Closing an energy window from both sides: 8 electrons in 7 orbitals of cyclopropenone with its O–C2 bond stretched to 1.55 Å

Cyclopropenone (C₃H₂O, SMILES O=C1C=C1, with its heavy atoms numbered from the left), with its O–C2 bond stretched from 1.19 to 1.55 Å. Bond lengths in Å: C2–C3, C2–C4 1.43; C3–C4 1.35. We keep 8 electrons in 7 localized RHF/6-31G orbitals, and freeze the other 20. Filled in the mean field: 1 = s(O), 2 = p(O), 3 = π(C2–C3–C4), 4 = σ(O–C2). Empty: 5 = σ*(O–C2), 6 = π*(C3–C4), 7 = p(C2).

H = Σ h_pq E_pq + ½ Σ (pq|rs)(E_pq E_rs − δ_qr E_ps), where E_pq = a_p†a_q + b_p†b_q, and a and b annihilate up and down electrons. Our bounds are for this finite model, defined by these rounded integrals, with h_pq = h_qp, (pq|rs) = (qp|rs) = (rs|pq) and all others zero. Repulsion integrals under 6 were replaced by their mean field. All energies are in millihartree.
h11 = −4404, h22 = −3726, h33 = −2338, h44 = −3951, h55 = −3509, h66 = −1817, h77 = −2693, h14 = −371, h15 = −158, h23 = −136, h27 = 377, h37 = −365, h45 = −460
(11|11) = 817, (11|22) = 685, (11|33) = 192, (11|44) = 501, (11|55) = 626, (11|66) = 170, (11|77) = 331, (22|22) = 662, (22|33) = 217, (22|44) = 511, (22|55) = 586, (22|66) = 191, (22|77) = 359, (33|33) = 425, (33|44) = 291, (33|55) = 267, (33|66) = 439, (33|77) = 376, (44|44) = 668, (44|55) = 632, (44|66) = 242, (44|77) = 472, (55|55) = 685, (55|66) = 226, (55|77) = 440, (66|66) = 498, (66|77) = 336, (77|77) = 503
(12|12) = 125, (14|14) = 39, (15|15) = 88, (17|17) = 21, (23|23) = 7, (24|24) = 34, (25|25) = 28, (27|27) = 74, (34|34) = 9, (36|36) = 118, (37|37) = 75, (45|45) = 179, (47|47) = 40, (57|57) = 30, (67|67) = 36
(11|15) = −48, (11|23) = 11, (11|27) = −161, (11|37) = 47, (11|45) = 188, (22|14) = 34, (22|15) = 18, (22|23) = 16, (22|27) = −134, (22|37) = 54, (22|45) = 138, (33|15) = 26, (33|23) = −6, (33|27) = 53, (33|37) = −20, (33|45) = −59, (44|14) = 46, (44|15) = 80, (44|23) = 34, (44|27) = −20, (44|37) = 100, (44|45) = −11, (55|14) = 39, (55|15) = 54, (55|23) = 26, (55|27) = −73, (55|37) = 84, (55|45) = 84, (66|15) = 20, (66|23) = −20, (66|27) = 48, (66|37) = −66, (66|45) = −43, (77|14) = 6, (77|15) = 44, (77|23) = 26, (77|27) = 42, (77|37) = 84, (77|45) = −81
(12|17) = −50, (12|24) = 30, (12|25) = 17, (12|57) = −11, (14|15) = 53, (14|27) = −8, (14|45) = 26, (15|27) = 13, (15|37) = 12, (15|45) = −7, (17|24) = −13, (17|47) = −7, (17|57) = 9, (23|37) = 23, (23|45) = −11, (24|25) = 17, (24|34) = 11, (24|35) = −7, (24|47) = 16, (24|57) = −25, (25|47) = −15, (26|36) = −18, (26|67) = 10, (27|37) = 10, (27|45) = −91, (34|35) = −6, (34|47) = 17, (34|57) = −14, (35|47) = −12, (35|57) = 11, (36|67) = −63, (37|45) = −32, (47|57) = −29

We want a narrow window on the energy E of the lowest singlet. Is the lower bound or the trial state more at fault? The variational 2-RDM (two-electron reduced density matrix) lower bound, or bootstrap, is a semidefinite program. Its unknowns are the one- and two-body moments (expectation values), and it minimizes ⟨H⟩ under conditions that the true state meets. The moments that it finds, the minimizer, need not be those of any state. They can be taken real, and averaged over spin rotations and the changes of orbitals' signs that leave H unchanged. We start with the sum rules ⟨N⟩ = 8, ⟨E_pq N⟩ = 8⟨E_pq⟩ and ⟨S²⟩ = 0, and with ⟨O†O⟩ ≥ 0 for every O that removes two electrons (the P condition), adds two (Q) or moves one (G). At each step we try further conditions, going on to larger ones, up to a limit, if none gains much. We shortlist them by their results, and from that list keep the cheapest that gains at least three quarters as much as the best. We then try some larger trial states, and take the smallest that would gain more than that condition did. As if full CI were out of reach, we allow at most 416 coefficients.

For orbital 1, say, α1 = a1†a1, β1 = b1†b1, α1′ = 1 − α1, n1 = E11, m1 = 2 − n1, S1 is its spin, and s1 and d1 project on single and double occupation. A configuration lists the number of electrons in each orbital. The upper bound comes from a cheap configuration-interaction (CI) trial state, here CI in the configurations 2222000, 2121101, 2220200, 2202020, 2202002, 2022002, 0222200 and 2211101, at −17174.730. Its main configurations, with their weights rounded down, are 2222000 94.8%, 2202020 1.8%, 2121101 1.3%, 2220200 0.94%, 2202002 0.41%, 2022002 0.25%. We start from the minimizer's likeliest configuration, and add others, now and later, in order of their gains in perturbation theory. Numbers are computed in floating point unless they are called proved. Proved bounds are rounded outwards. Unproved energies and gains can be off by 1 in their last digit, as we round them so that they add up. Working uses the printed numbers, an expectation value given without working uses the unrounded moments, and a 0 may be a small number rounded.

Step 1. P, Q and G give −17212.251, which leaves a gap of 37.521. We show a few of the moments, rounded, in units of 10⁻⁴. We mostly pick ones that differ a lot from the trial state's, or that a test below depends on.
moment | meaning | trial state | minimizer
d6 | π*(C3–C4) doubly occupied | 185 | 370
m2 | holes in p(O) | 190 | 1285
n7 | electrons in p(C2) | 283 | 1251
m3n6 | holes in π(C2–C3–C4) times electrons in π*(C3–C4) | 741 | 1395
m3n7 | holes in π(C2–C3–C4) times electrons in p(C2) | 175 | 1153
S2·S6 | spin correlation of p(O) and π*(C3–C4) | 0 | −121
E54 | an electron from σ(O–C2) to σ*(O–C2) | 0 | 1160
Against the trial state, the minimizer changes the terms of H that move no electrons by +84.62. Among the others, it saves most on moving an electron from σ(O–C2) to σ*(O–C2) (−26.26), then two electrons from p(O) and σ(O–C2) to σ*(O–C2) and p(C2) (−20.58), then an electron from p(O) to p(C2) (−17.53).
With K = n5 + n6 + n7 electrons excited, ⟨K(K − 1)⟩/⟨K⟩ would be 1 for double excitations alone. It is 1.00 in the trial state and 2.21 in the minimizer, whose excitations come in larger bunches.

Erdahl's T1 condition is ⟨O†O + OO†⟩ ≥ 0 for any sum O of products of three annihilators. The three-body terms cancel. T2 is like T1, but for products of a creator followed by two annihilators. The negative eigenvalues of the whole T1 matrix, over spin orbitals, add up to −3916 in those units, with most weight on products of the orbitals 367 (12%), 357 (10%), 245 (6%) and 226 (6%). Those of T2 add up to −21822, led by 2†37 (5%), 3†36 (3%), 2†35 (3%) and 7†26 (2%).

To find the numbered tests, we scan thousands of simple inequalities at the minimizer, and pick a few that it breaks, favouring short ones with a large estimated gain.

(1) W = 3 S2·S6 + S5·S6 vanishes unless π*(C3–C4) has an unpaired electron. If only orbital 2 has one too, W ≥ −9/4, and if only 5 has, W ≥ −¾. If both have, W is 1 in the quartet and −1 ± ½√7 in the doublets. So, rounding down, W ≥ −(19/8) s6.
⟨(19/8) s6 + 3 S2·S6 + S5·S6⟩ = (19/8)(76) + 3(−121) + (−32) = −214.5, which is impossible. The trial state gives 0.

(2) X = β6 + α7 − α3′ takes integer values, so X(X − 1) ≥ 0.
⟨½X(X − 1)⟩ = ⟨α3′ − α3′β6 − α3′α7 + β6α7⟩ = 393 − 352 − 285 + 181 = −63, which is impossible. The trial state gives 1.6.

Braces limit O to some orbitals. Three sets in braces give the orbitals for each of O's three factors. Doublet or quartet limits O to that spin. We can ask that a few orbitals have a positive reduced density matrix, with only the electron numbers and spins that the other orbitals can complete. Its higher moments are new unknowns, shared with any other condition on those orbitals.
A condition's cost is its number of Lagrange multipliers: one for an equation or inequality, and r(r + 1)/2 for each spin block with r rows, which makes 3724 for P, Q and G. Its least eigenvalue is that of its matrix at the current minimizer, in the moments' units, with a row for each distinct product of operators. Its gain is the rise in the bound when we add it and solve again. A density matrix has a row for each allowed state. Higher moments are chosen to make the least eigenvalue as large as possible, even where kept conditions share them.
To search for good orbitals for a type of condition, we estimate the gains of many choices, solve with up to three of the most promising, and list the best. Other candidates may just take the orbitals of a numbered test. In all we solve with 11 conditions, and list 8.
condition | cost | least eigenvalue | gain
doublet T1 on {3,6,7} | 36 | −125 | 2.627
T1 on {3}{6,7}{2,3,6,7} | 61 | −110 | 2.754
(2) for every choice of orbitals | 105 | – | 0.872
density matrix of {3,6,7} | 105 | −14 | 3.450
density matrix of {2,5,6} | 105 | −4.4 | 0.308
quartet T2 on {2,3,6}†{2,6,7}{3,6,7} | 171 | −136 | 1.824
(1) for every choice of orbitals | 210 | – | 0.371
T1 on {3,5,6,7} | 220 | −125 | 2.726
We keep doublet T1 on {3,6,7}, and the gap falls to 34.894.

We can also lower the upper bound. The trial state has 10 coefficients, one for each spin-adapted configuration, and we try some with more.
trial state | coefficients | fall in energy
the same CI with 2122001 and 1122101 added | 13 | 8.933
the same CI with 2122001, 1122101, 1221200 and 2112020 added | 15 | 12.498
multireference CISD (up to two electrons moved from 2222000 or 2202020) | 148 | 22.103
CI with at most two singly occupied orbitals | 245 | −6.979
We move to the same CI with 2122001 and 1122101 added, at −17183.663, and the gap falls to 25.961.

Step 2.
moment | meaning | trial state | minimizer
d6 | π*(C3–C4) doubly occupied | 175 | 335
m2 | holes in p(O) | 584 | 1302
n7 | electrons in p(C2) | 660 | 1273
S2·S6 | spin correlation of p(O) and π*(C3–C4) | 0 | −90
E54 | an electron from σ(O–C2) to σ*(O–C2) | 303 | 1195
⟨K(K − 1)⟩/⟨K⟩ is 1.70, against 0.86 in the trial state.

The negative eigenvalues of T1 add up to −2249, led by 235 (9%), 467 (7%), 236 (5%) and 367 (5%). Those of T2 add up to −12100, led by 7†35 (3%), 5†45 (3%), 3†47 (2%) and 3†36 (2%).

(3) The spin of π*(C3–C4) can't pair fully with p(O) and p(C2) at once. They have spin j ≤ 1, and its product with a spin ½ is at least −(j + 1)/2. So S6·(S2 + S7) ≥ −s6.
⟨s6 + S2·S6 + S6·S7⟩ = 80 + (−90) + (−19) = −29, which is impossible. The trial state gives 0.

(4) The spin of p(O) can couple to π*(C3–C4) only while that holds one electron, and S2·S6 is −¾ in a singlet and ¼ in a triplet. So S2·S6 ≥ −¾ s6.
⟨¾ s6 + S2·S6⟩ = ¾(80) + (−90) = −30, which is impossible. The trial state gives 0.

We solve with 14 conditions, and list 8.
condition | cost | least eigenvalue | gain
(4) alone | 1 | – | 0.147
(4) for every choice of orbitals | 42 | – | 0.147
T2 on {3,7}†{6}{2,3,7} | 99 | −44 | 0.543
density matrix of {2,6,7} | 105 | −1.6 | 0.267
density matrix of {3,6,7} | 105 | −1.9 | 0.823
T1 on {2,3,6,7} | 220 | −79 | 2.101
quartet T1 | 630 | −29 | 0.648
doublet T1 on {2,3,7}{2,3,7}{1,4,5,6} | 666 | −85 | 2.281
We keep T1 on {2,3,6,7}, and the gap falls to 23.860.

trial state | coefficients | fall in energy
the same CI with 2112020, 2221100, 1221200, 2021102, 2220002, 2020202, 2101121 and 2022200 added | 22 | 10.759
CI with no singly occupied orbital (DOCI) | 35 | −24.479
CI with a fixed number of electrons in each group of orbitals (2 in {1}, 2 in {2,7}, 2 in {3,6}, 2 in {4,5}) | 37 | −2.905
CISD (up to two electrons moved from 2222000) | 91 | 8.973
We move to the same CI with 2112020, 2221100, 1221200, 2021102, 2220002, 2020202, 2101121 and 2022200 added, at −17194.422, and the gap falls to 13.101.

Step 3.
moment | meaning | trial state | minimizer
d5 | σ*(O–C2) doubly occupied | 133 | 191
m3n5 | holes in π(C2–C3–C4) times electrons in σ*(O–C2) | 19 | 886
n5n6 | electrons in σ*(O–C2) times electrons in π*(C3–C4) | 11 | 920
S4·S5 | spin correlation of σ(O–C2) and σ*(O–C2) | −217 | −257
E54 | an electron from σ(O–C2) to σ*(O–C2) | 1067 | 1177
Against the trial state, the minimizer changes the terms of H that move no electrons by +34.97. Among the others, it saves most on moving an electron from σ(O–C2) to σ*(O–C2) (−8.01), then an electron from p(O) to p(C2) (−7.01), then a pair from σ(O–C2) to σ*(O–C2) (−6.14).
⟨K(K − 1)⟩/⟨K⟩ is 1.78, against 0.88 in the trial state.

The negative eigenvalues of T1 add up to −2823, led by 235 (16%), 467 (15%), 335 (7%) and 355 (7%). Those of T2 add up to −16075, led by 6†35 (5%), 5†46 (4%), 4†35 (4%) and 7†35 (4%).

(5) This tests the spins and occupations of σ(O–C2), σ*(O–C2) and p(C2) with the T2 operators u = b5†a5a7, v = b1†a1a7 and w = b4†a4a7, writing (u,v) for ⟨u†v + vu†⟩.
(u,u) = ⟨α5β5′α7 + α5′β5α7′⟩ = ⟨β5 − α5β5 + α5α7 − β5α7⟩ = 387 − 191 + 94 − 193 = 97
(v,v) = ⟨α1β1′α7 + α1′β1α7′⟩ = ⟨α1′ − α1′β1′ − α1′α7 + β1′α7⟩ = 43 − 24 − 14 + 16 = 21
(w,w) = ⟨α4β4′α7 + α4′β4α7′⟩ = ⟨α4′ − α4′β4′ − α4′α7 + β4′α7⟩ = 349 − 151 − 99 + 160 = 259
(u,v) = ⟨−a1†b5†b1a5⟩ = −15
(u,w) = ⟨−a4†b5†b4a5⟩ = −171
(v,w) = ⟨−a1†b4†b1a4⟩ = −5
For O = 3u + 2v + 2w, (O,O) = 9(97) + 4(21) + 4(259) + 12(−15) + 12(−171) + 8(−5) = −279, which is impossible. The trial state gives 23.1.

We solve with 12 conditions, and list 6.
condition | cost | least eigenvalue | gain
(5) with any coefficients | 6 | −17 | 0.232
quartet T1 | 630 | −66 | 0.571
doublet T1 on {2,3,7}{2,3,7}{1,4,5,6} | 666 | −97 | 1.013
quartet T2 on {2,4,5,7}†{2,4,5,7}{3,4,5,7} | 820 | −83 | 1.800
T1 on {2,3,4,5,7} | 875 | −92 | 1.492
T1 on {2,4}{1,2,4,7}{2,3,4,5,7} | 925 | −43 | 0.787
We keep quartet T2 on {2,4,5,7}†{2,4,5,7}{3,4,5,7}, and the gap falls to 11.301.

trial state | coefficients | fall in energy
the same CI with 2102021, 2111120, 2200220 and 1212101 added | 28 | 2.417
the same CI with 2102021, 2111120, 2200220, 1212101, 2120201, 1221002, 2212001 and 1022102 added | 32 | 3.579
multireference CISD (up to two electrons moved from 2222000 or 2122001) | 166 | 0.945
multireference CISD (up to two electrons moved from 2222000, 2122001 or 2121101) | 266 | 4.193
We move to the same CI with 2102021, 2111120, 2200220 and 1212101 added, at −17196.839, and the gap falls to 8.884.

Step 4.
moment | meaning | trial state | minimizer
m2 | holes in p(O) | 944 | 1193
m3n5 | holes in π(C2–C3–C4) times electrons in σ*(O–C2) | 39 | 342
n5n6 | electrons in σ*(O–C2) times electrons in π*(C3–C4) | 31 | 361
E54 | an electron from σ(O–C2) to σ*(O–C2) | 1157 | 1219
E72 | an electron from p(O) to p(C2) | 2363 | 2548
⟨K(K − 1)⟩/⟨K⟩ is 1.28, against 0.90 in the trial state.

The negative eigenvalues of T1 add up to −596, led by 345 (12%), 455 (7%), 445 (5%) and 267 (5%). Those of T2 add up to −3573, led by 2†45 (3%), 7†45 (3%), 5†45 (3%) and 7†35 (2%).

T2′ extends T2 by letting each of its two squares add its own single annihilators, on any of the same orbitals, to O.
We solve with 21 conditions, and list 9.
condition | cost | least eigenvalue | gain
T1 on {1,2,4,5} | 220 | −12 | 0.198
quartet T2 on {1,2,3,4}†{2,5,7}{4,5,7} | 300 | −12 | 0.091
quartet T1 | 630 | −14 | 0.277
T1 on {2,3,4,5,7} | 875 | −16 | 0.216
doublet T1 on {1,5,7}{3,4,5}{1,2,4,7} | 1225 | −24 | 0.439
T1 on {1,2,3,4,5,7} | 2695 | −32 | 1.236
T2′ on {1,4,5,7} | 2928 | −21 | 0.455
T2′ on {1,2,3,4,5}†{5,7}{2,4,5,7} | 2953 | −27 | 1.155
doublet T1 on {5,6,7}{3,4,5,7}{1,2,3,4,6,7} | 3081 | −27 | 0.501
We keep T1 on {1,2,3,4,5,7}, and the gap falls to 7.648.

trial state | coefficients | fall in energy
the same CI with 2002022 and 2120201 added | 30 | 0.771
the same CI with 2002022, 2120201, 1221002, 2212001, 1022102, 2112002, 0222002 and 1102121 added | 37 | 2.155
CISDT (up to three electrons moved from 2222000) | 255 | −0.785
multireference CISD (up to two electrons moved from 2222000, 2122001 or 2121101) | 266 | 1.776
We move to the same CI with 2002022, 2120201, 1221002, 2212001, 1022102, 2112002, 0222002 and 1102121 added, at −17198.994, and the gap falls to 5.493.

Step 5.
moment | meaning | trial state | minimizer
m3n5 | holes in π(C2–C3–C4) times electrons in σ*(O–C2) | 41 | 378
m4n6 | holes in σ(O–C2) times electrons in π*(C3–C4) | 33 | 309
n5n6 | electrons in σ*(O–C2) times electrons in π*(C3–C4) | 34 | 386
E54 | an electron from σ(O–C2) to σ*(O–C2) | 1124 | 1218
E72E54 | electrons from p(O) to p(C2) and from σ(O–C2) to σ*(O–C2) | 3059 | 3249
Against the trial state, the minimizer changes the terms of H that move no electrons by +15.58. Among the others, it saves most on moving an electron from σ(O–C2) to σ*(O–C2) (−3.43), then two electrons from p(O) and σ(O–C2) to σ*(O–C2) and p(C2) (−3.22), then a pair from σ(O–C2) to σ*(O–C2) (−3.15).
⟨K(K − 1)⟩/⟨K⟩ is 1.28, against 0.91 in the trial state.

The negative eigenvalues of T1 add up to −123, led by 467 (12%), 136 (12%), 367 (10%) and 167 (8%). Those of T2 add up to −1807, led by 5†45 (4%), 6†36 (3%), 4†45 (3%) and 6†26 (3%).

We solve with 7 conditions, and list 5.
condition | cost | least eigenvalue | gain
quartet T1 | 630 | −9.4 | 0.042
T1 on {2,3,4,5,6,7} | 2695 | −4.4 | 0.087
T2′ on {1,2,3,4,5}†{5,7}{2,4,5,7} | 2953 | −19 | 0.765
T2 on {1,4,5}†{1,4,5}{1,2,3,4,7} | 3747 | −15 | 0.438
doublet T1 on {3,6,7}{1,2,3,4,6}{1,2,4,5,6,7} | 3916 | −10 | 0.146
We keep T2′ on {1,2,3,4,5}†{5,7}{2,4,5,7}, and the gap falls to 4.728.

trial state | coefficients | fall in energy
the same CI with 2012021 and 2200202 added | 39 | 0.289
the same CI with 2012021, 2200202, 0202220 and 2110202 added | 41 | 0.485
the same CI with 2012021, 2200202, 0202220, 2110202, 1222100, 2110220, 2201120 and 1021202 added | 45 | 0.844
We move to the same CI with 2012021, 2200202, 0202220, 2110202, 1222100, 2110220, 2201120 and 1021202 added, at −17199.838, and the gap falls to 3.884.

We stop here, at our limit of five steps.

These five additions cost 6724. Leaving out each addition in turn would lose 0.000, 1.056, 0.027, 0.846 and 0.765. So doublet T1 on {3,6,7} could now be dropped. For comparison, with the last trial state, P, Q and G would leave 4.535 with all of T1 at a cost of 6958, or 1.508 with all of T2′ at a cost of 74781.

For the conditions that we kept, the Lagrange multipliers write H as a constant plus terms with nonnegative expectation values (a sum-of-squares certificate, too long to print). Rounding them and the trial state, checking in exact arithmetic and rounding the result outwards proves −17203.723 ≤ E ≤ −17199.837.
Evaluating the certificate in the trial state shows where the remaining gap is, rounded so as to add up: 0.150 in P, 0.460 in Q, 1.699 in G, 0.214 in T1 on {2,3,6,7}, 0.081 in quartet T2 on {2,4,5,7}†{2,4,5,7}{3,4,5,7}, 0.564 in T1 on {1,2,3,4,5,7} and 0.716 in T2′ on {1,2,3,4,5}†{5,7}{2,4,5,7}. The other condition has under 0.001. Full CI, which is affordable here, gives −17200.604, so 0.766 of the gap is the trial state's own error.